Inner projections for two particles on a sphere around a magnetic monopole, with dipolar repulsion

Two charged particles on a sphere that is pierced evenly by two flux quanta have H = ½(π₁² + π₂²) + V, with V = 30/r³ along the chord r, for unit radius. The π are kinetic momenta, every Landau level is kept, and there is no Zeeman term. E is the second level with total angular momentum 0, whose states are spatially symmetric.

Bounds are rounded outwards (lower ones down, upper ones up). Gaps come from the printed numbers.

Write the state as f(r) times the free state in the lowest Landau level. On f, H = 1 + K + V, and means ⟨…⟩ have the weight r⁵ on [0, 2]. Here Krᵏ = ¼k(k + 6) rᵏ − k(k + 4) rᵏ⁻², so Kr = −5/r + (7/4)r, Kr² = −12 + 4r² and Kr³ = −21r + (27/4)r³. Its levels are 0, 4, 10, 18, 28, … ⟨Krᵏ⟩ = 0 and ⟨r⟩ = 12/7 give ⟨r⁻¹⟩ = 3/5, ⟨r²⟩ = 3, ⟨r³⟩ = 16/3, ⟨r⁴⟩ = 48/5, ⟨r⁵⟩ = 192/11, ⟨r⁶⟩ = 32, ⟨r⁷⟩ = 768/13, ⟨r⁸⟩ = 768/7 and ⟨r⁹⟩ = 1024/5.

Schwarz's inequality gives V ≥ |g⟩⟨g|/⟨g²/V⟩ for any g. Choosing g = (K − ε)f makes this weaker repulsion solvable: it lifts as many of K's levels above ε as the quadratic form G = ⟨fg⟩ + ⟨g²/V⟩ has negative directions. Try f = 1 − (1/3)r², with Kf = 4 − (4/3)r² and 1/V = r³/30:
⟨f²⟩ = ⟨1 − (2/3)r² + (1/9)r⁴⟩ = 1 − 2 + 16/15 = 1/15
⟨r³f²⟩ = ⟨r³ − (2/3)r⁵ + (1/9)r⁷⟩ = 16/3 − 128/11 + 256/39 = 112/429.
So G = (56/6435)(ε − 4)² − (1/15)(ε − 4), negative from 4.000 to 11.661. K's next level is 10, so this proves only E − 1 ≥ 10.

At ε = 13.063, two of three levels must be lifted:
f = 1 + 2.9338r − 4.4771r² + 1.396r³
g = −14.669/r + 40.6622 − 62.5060794r + 40.5759573r² − 8.812948r³
⟨fg⟩ ≈ −0.2453
⟨g²/V⟩ ≈ 0.1034;
f = 1 − 3.7289r + 3.9939r² − 1.2252r³
g = 18.6445/r − 60.9898 + 67.9142457r − 36.1967157r² + 7.7346876r³
⟨fg⟩ ≈ −0.214572
⟨g²/V⟩ ≈ 0.214541.
G ≈ [[−0.1419, −6.70×10⁻⁶], [−6.70×10⁻⁶, −0.000031]] is negative definite, so E − 1 ≥ 13.063. Bazley's projection on 2, 3, 4, 8 and 16 of K's eigenfunctions gives 10.000, 13.038, 13.1380, 13.1422807 and 13.142283746.

Building f from the first n of 1, r, r², …, with Rayleigh–Ritz in the same, encloses E − 1. Gaps are relative to V's shift of this level, about 9.14.
n | lower | upper | gap | time
3 | 9.99 | 15.53 | 61% | 20 ms
4 | 13.06 | 13.35 | 3.2% | 20 ms
6 | 13.142271 | 13.142331 | 0.00066% | 30 ms
8 | 13.14228352 | 13.14228389 | 4.0×10⁻⁶% | 40 ms
12 | 13.14228374619 | 13.14228374691 | 7.9×10⁻⁹% | 70 ms
So 14.14228374619 ≤ E ≤ 14.14228374691.